Proving the ground-state spin of a C₇H₅ cation with one triangle and one pentagon as the repulsion varies

The neutral parent is C₇H₅, with the SMILES [CH2]C1=C2C=CC=C21. Its seven carbons, numbered in that order, have one π orbital each, and the eight bonds are 1–2–…–7, 2–7 and 3–7. The Hamiltonian is H = −t Σ hᵢⱼ + U Σ nᵢ↑nᵢ↓, where hᵢⱼ = Σσ (c†ᵢσ cⱼσ + h.c.) hops along a bond. Here t = 1, so energies are in units of t.

E(S) is the finite model's lowest energy with six electrons and total spin S. Which spin is lowest at each point of 0.5 ≤ U ≤ 2?

Lower bounds are rounded down, intervals where the spin is proved are rounded inwards, and those that contain a crossing outwards. Percentages come from the printed intervals.

The Hückel levels are −2.521, −1.284, −0.618, −0.272, 1.231, 1.618 and 1.846, so six free electrons close a shell below a gap of 0.346. Values on a grid prove nothing in between, but each E is a minimum of functions linear in U, and so is concave. It therefore lies above the chord through any two lower bounds, between their points, and below the straight line ⟨H(U)⟩ of any one trial state, whose slope is that state's number of doubly occupied sites. The lower bounds below come from verified Cholesky factorizations (the numbers of multiplets are 490 for S = 0 and 588 for S = 1; 1 s in all), and the lines from the lowest state at each point, rounded upwards.

U | E(0) ≥ | line above E(0) | E(1) ≥ | line above E(1) | other spins ≥
0.5 | −8.1626 | −8.8153 + 1.3057U | −7.9708 | −8.4768 + 1.0123U | −5.6727
1.2 | −7.3116 | −8.6603 + 1.124U | −7.3079 | −8.3663 + 0.8821U | −5.2835
1.22 | −7.2892 | −8.6539 + 1.1187U | −7.2903 | −8.3619 + 0.8784U | −5.2732
1.5 | −7.0018 | −8.2538 + 0.8348U | −7.0515 | −8.2926 + 0.8275U | −5.1338
2 | −6.6089 | −8.086 + 0.7387U | −6.6600 | −8.139 + 0.7396U | −4.9062

The lines above E(0) from U = 0.5 and 1.2 meet at U ≈ 0.853, at a height of −7.7015. The nearest rival chord, under E(1), is at −7.6365 there and clears both ends too, so S = 0 on that whole interval. Between U = 1.2 and 1.22, the chord under E(1) minus the line −8.6603 + 1.124U above E(0) goes from 0.0036 to −0.00128, which gives S = 0 from 1.2 up to 1.214. Between U = 1.22 and 1.2, the chord under E(0) minus the line −8.3619 + 0.8784U above E(1) goes from 0.001052 to −0.00378, which gives S = 1 from 1.22 down to 1.2157. The points were chosen one at a time, each near the middle of a long stretch that was still open. Using every interval's chords and the lines from its two ends, they decide this much:

point added | proved | share of the range left open
0.5 and 2 | S = 0 on (0.5, 0.94); S = 1 on (1.83, 2) | 59%
1.5 | S = 0 on (0.5, 0.99); S = 1 on (1.36, 2) | 25%
1.2 | S = 0 on (0.5, 1.213); S = 1 on (1.226, 2) | 0.87%
1.22 | S = 0 on (0.5, 1.2149); S = 1 on (1.2157, 2) | 0.053%

The singlet and the triplet cross somewhere in 1.2149 ≤ U ≤ 1.2157. At U = 1.22 their lines' slopes are 1.1187 and 0.8784, so raising U favours the triplet.